Building the Kantorovich potential of four electrons on 8 sites of a triangular lattice

A finite lattice model has four electrons, at most one per site. Along two unit vectors at 60°, the sites are A (2,0), B (3,0), C (0,1), D (1,1), E (2,1), F (1,2), G (0,3), H (1,3):

     A B
  C D E
     F
    G H

The screened pair energy 120 exp(−r/5)/r is rounded to w = 98, 49, 40, 27, 22 at squared distances r² = 1, 3, 4, 7, 9. The mean occupations are ρ = A 0.3, B 0.3, C 0.9, D 0.2, E 0.5, F 0.9, G 0.3, H 0.6. A plan is a mixture of configurations (lists of occupied sites) with these means, and V is the least mean repulsion of any plan. No quantum state with these occupations has less.

The pair energies are
   B  C  D  E  F  G  H
A 98 49 98 98 49 27 27
B    27 49 98 40 22 27
C       98 40 49 40 27
D          98 98 49 40
E             98 40 49
F                98 98
G                   98

Given any potential u on the sites, call a configuration's repulsion minus its sum of u its net energy. If c is the lowest of the 70 net energies, averaging gives V ≥ c + Σ u_i ρ_i. Start from the potential of ρ less the one unit of charge nearest the site (its own first), rounded: u = A 142, B 103, C 125, D 230, E 195, F 218, G 159, H 151. The lowest is DEGH, with c = 374 − 230 − 195 − 159 − 151 = −361, so V ≥ −361 + 664 = 303.

If every lowest configuration has at most k electrons in a set S, but ρ(S) > k, raising u on S by δ gains δ(ρ(S) − k), until a fuller configuration ties. Each step scans many sets for an S with a large gain. It lists the configurations that are lowest, then one that ties with them soonest and its present net energy. A site written twice counts double, and is raised by 2δ.
1. S = ACEF has ρ = 2.6 but gets 1 from DEGH. ACFH has 3 there, at 299 − 142 − 125 − 218 − 151 = −337, so δ = 24/2 = 12. Now u = (154, 103, 137, 230, 207, 230, 159, 151), c = −373, V ≥ 322.2.
2. S = BC has ρ = 1.2 but gets at most 1 from ACFH, CDEH, DEGH. BCDH has 2 there, at 268 − 103 − 137 − 230 − 151 = −353, so δ = 20. Now u = (154, 123, 157, 230, 207, 230, 159, 151), c = −393, V ≥ 326.2.
3. S = EF has ρ = 1.4 but gets at most 1 from ACFH, BCDH, BCFG, BCFH, CDEH. CEFG has 2 there, at 365 − 157 − 207 − 230 − 159 = −388, so δ = 5. Now u = (154, 123, 157, 230, 212, 235, 159, 151), c = −398, V ≥ 328.2.
4. S = ABDEF has ρ = 2.2 but gets 2 from ACFH, BCFG, BCFH, CDEH, CEFG. BDFG has 3 there, at 356 − 123 − 230 − 235 − 159 = −391, so δ = 7. Now u = (161, 130, 157, 237, 219, 242, 159, 151), c = −412, V ≥ 329.6.
5. S = ABE has ρ = 1.1 but gets 1 from ACFH, BCFG, BCFH, BDFG, CDEH, CEFG. ACEG has 2 there, at 294 − 161 − 157 − 219 − 159 = −402, so δ = 10. Now u = (171, 140, 157, 237, 229, 242, 159, 151), c = −422, V ≥ 330.6.
6. S = ABCDEF has ρ = 3.1 but gets 3 from ACEG, ACFH, BCFG, BCFH, BDFG, CDEH, CEFG. ACEF has 4 there, at 383 − 171 − 157 − 229 − 242 = −416, so δ = 6. Now u = (177, 146, 163, 243, 235, 248, 159, 151), c = −440, V ≥ 331.2.
7. S = DEFFH has ρ = 3.1 but gets at most 3 from ACEF, ACEG, ACFH, BCEF, BCFG, BCFH, BDFG, CDEH, CEFG. BDFH has 4 there, at 352 − 146 − 243 − 248 − 151 = −436, so δ = 4. Now u = (177, 146, 163, 247, 239, 256, 159, 155), c = −452, V ≥ 331.6.

The lowest configurations can now be mixed into ρ, and such a plan attains the bound:
probability | configuration | repulsion | sum of u
0.3 | ACFH | 49 + 49 + 27 + 49 + 27 + 98 = 299 | 751
0.3 | CEFG | 40 + 49 + 40 + 98 + 40 + 98 = 365 | 817
0.1 | BCEF | 27 + 98 + 40 + 40 + 49 + 98 = 352 | 804
0.1 | BCFH | 27 + 40 + 27 + 49 + 27 + 98 = 268 | 720
0.1 | BDFH | 49 + 40 + 27 + 98 + 40 + 98 = 352 | 804
0.1 | CDEH | 98 + 40 + 27 + 98 + 40 + 49 = 352 | 804
Hence V = 0.3·299 + 0.3·365 + 0.1·352 + 0.1·268 + 0.1·352 + 0.1·352 = 331.6, which is 71.83 below the mean field, Σ_{i<j} w_ij ρ_i ρ_j = 403.43. Relative to that 71.83, the gap was 40% initially, 7.5% after step 2, 2.8% after step 4 and 0.56% after step 6.

Since c doesn't depend on ρ, the same u is a tangent bound for every other density:
charge moved | tangent bound | exact | an optimal plan
0.1 from B to C | 331.6 + 0.1·17 = 333.3 | 333.4 | 0.3 ACFH + 0.3 CEFG + 0.1 BCDF + 0.1 BCFH + 0.1 CDEH + 0.1 CEFH
0.2 from G to A | 331.6 + 0.2·18 = 335.2 | 335.2 | 0.4 ACFH + 0.2 BCEF + 0.1 ACEF + 0.1 BDFH + 0.1 CDEH + 0.1 CEFG
0.3 from A to G | 331.6 − 0.3·18 = 326.2 | 344.9 | 0.4 CEFG + 0.3 BCFH + 0.1 CDFH + 0.1 CEGH + 0.1 DFGH
0.3 from H to G | 331.6 + 0.3·4 = 332.8 | 333.6 | 0.3 CEFG + 0.2 ACFH + 0.2 BCFG + 0.1 ACEF + 0.1 BDFG + 0.1 CDEH